Free energy of a sixteen-vertex model on the square lattice

Each edge of the infinite square lattice is empty (0) or carries a bond (1). A vertex has Boltzmann weight 2 with one bond; 3 with three bonds or four bonds; and is otherwise forbidden. Bound κ = lim Z^(1/N), where Z sums these weights on a rectangle of N vertices, with the outgoing edges free. The free energy per vertex is −kT ln κ.

Bounds are rounded outwards (lower ones down, upper ones up), and the gaps between them come from the printed numbers.

Let λₙ and μₙ be the growth factors of Z per row on an open strip and on a cylinder, with rows of n vertices. Building Z column by column instead uses a matrix S that is symmetric, because the weights are mirror symmetric. Rayleigh's principle for S, with half of a strip as trial vector, gives κ^(n−m) ≥ λₙ/λₘ for even m < n, and tr Sⁿ gives κⁿ ≤ μₙ for even n (Calkin–Wilf).

Each growth factor is the top eigenvalue of a transfer matrix T, in which a row stands for the n edges that lead to the next. Rows equivalent under spatial symmetry form one class. Entry (i, j) sums the weights of all rows of class j that can follow one of class i. Rows that are forbidden, or that nothing can follow, are left out.

With no vertices a row is one free edge, so λ₀ = 2.
Strip of 1, on 0, 1: T = [4 5; 5 9], so λ₁ = (13 + 5√5)/2 ≈ 12.090.
Strip of 2, on 00, 01, 11: T = [8 20 13; 10 31 24; 13 48 45] has the characteristic factor x³ − 84x² + 482x − 185, so λ₂ ≈ 77.838.
Cylinder of 2, joined both ways round, on 00, 01, 11: T = [8 0 13; 0 25 9; 13 18 27] has the characteristic factor x³ − 60x² + 760x + 121, so μ₂ ≈ 41.709.
Strip of 3, on 000, 001, 010, 011, 101, 111: T = [16 40 20 52 24 35; 20 60 26 83 42 66; 20 52 36 96 35 63; 26 83 48 153 66 117; 24 84 35 132 72 126; 35 132 63 234 126 216] maps (6, 10, 10, 17, 17, 29) to (3003, 5019, 5054, 8582, 8456, 14544), so 8456/17 ≤ λ₃ ≤ 5054/10. Numerically, λ₃ ≈ 502.09.
Cylinder of 3, on 000, 001, 011, 111: T = [0 60 0 35; 20 12 95 27; 0 95 90 72; 35 81 216 108] maps (11, 18, 31, 53) to (2935, 4812, 8316, 14263), so 2935/11 ≤ μ₃ ≤ 14263/53. Numerically, μ₃ ≈ 268.46.
Strip of 4, on 0000, 0001, 0010, 0011, 0101, 0110, 0111, 1001, 1011, 1111: T = [32 80 80 104 96 52 140 52 120 97; 40 124 100 156 144 70 229 96 210 186; 40 100 124 166 154 96 258 60 211 171; 52 156 166 277 246 126 405 108 402 315; 48 144 154 246 241 132 423 102 384 324; 52 140 192 252 264 180 468 97 342 306; 70 229 258 405 423 234 738 186 639 567; 52 192 120 216 204 97 372 180 360 360; 60 210 211 402 384 171 639 180 738 594; 97 372 342 630 648 306 1134 360 1188 1053] maps (6, 10, 10, 17, 17, 17, 29, 17, 29, 49) to (19253, 32247, 32552, 55239, 54804, 55597, 94222, 54149, 92938, 159705), so 54149/17 ≤ λ₄ ≤ 55597/17. Numerically, λ₄ ≈ 3238.9.
Cylinder of 4, on 0000, 0001, 0011, 0101, 0111, 1111: T = [32 0 208 96 0 97; 0 200 72 24 325 81; 52 72 349 156 342 198; 48 48 312 169 378 189; 0 325 342 189 801 297; 97 324 792 378 1188 567] maps (6, 10, 17, 17, 29, 50) to (10210, 17107, 29435, 29357, 50356, 86514), so 10210/6 ≤ μ₄ ≤ 50356/29. Numerically, μ₄ ≈ 1731.7.

Each eigenvalue lies between a Rayleigh quotient and the largest ratio (Tv)ᵢ/vᵢ of a positive vector (Collatz–Wielandt), and what follows uses those enclosures unrounded, or the exact values. The table takes the best m, and gives the least gap so far in ln κ over the estimated entropy, Δ ≈ 0.821 per vertex.
n | m | κ ≥ | κ ≤ | gap/Δ | time
1 | 0 | 6.0450 | – | – | <0.01 s
2 | 0 | 6.2385 | 6.4583 | 4.2% | <0.01 s
3 | 2 | 6.4504 | – | 0.15% | <0.01 s
4 | 2 | 6.45066 | 6.45087 | 0.0040% | <0.01 s
5 | 4 | 6.4508593 | – | 0.00020% | <0.01 s
6 | 4 | 6.4508596085 | 6.4508598348 | 4.3×10⁻⁶% | <0.01 s
7 | 6 | 6.4508598320 | – | 5.3×10⁻⁸% | <0.01 s

The trial vector may also weight the states 0, 1 along each side of the strip: (3, 5) lifts √(λ₂/λ₀) from 6.23851 to 6.45035, and (3, 5) lifts √(λ₄/λ₂) from 6.45066206 to 6.45085955.

Altogether 6.4508598320 ≤ κ ≤ 6.4508598348, so 1.86421342920 ≤ ln κ ≤ 1.86421342965. With all weights raised to the powers 1 ∓ 0.00005, μ₆ gives κ ≤ 6.4505233985 and κ ≤ 6.4511962892. As ln κ is convex in that power, chords to κ ≥ 6.4508598320 bound its slope, the mean log weight per vertex: 1.043092 ≤ ⟨ln w⟩ ≤ 1.043112. So the entropy has 0.821101 ≤ ln κ − ⟨ln w⟩ ≤ 0.821122.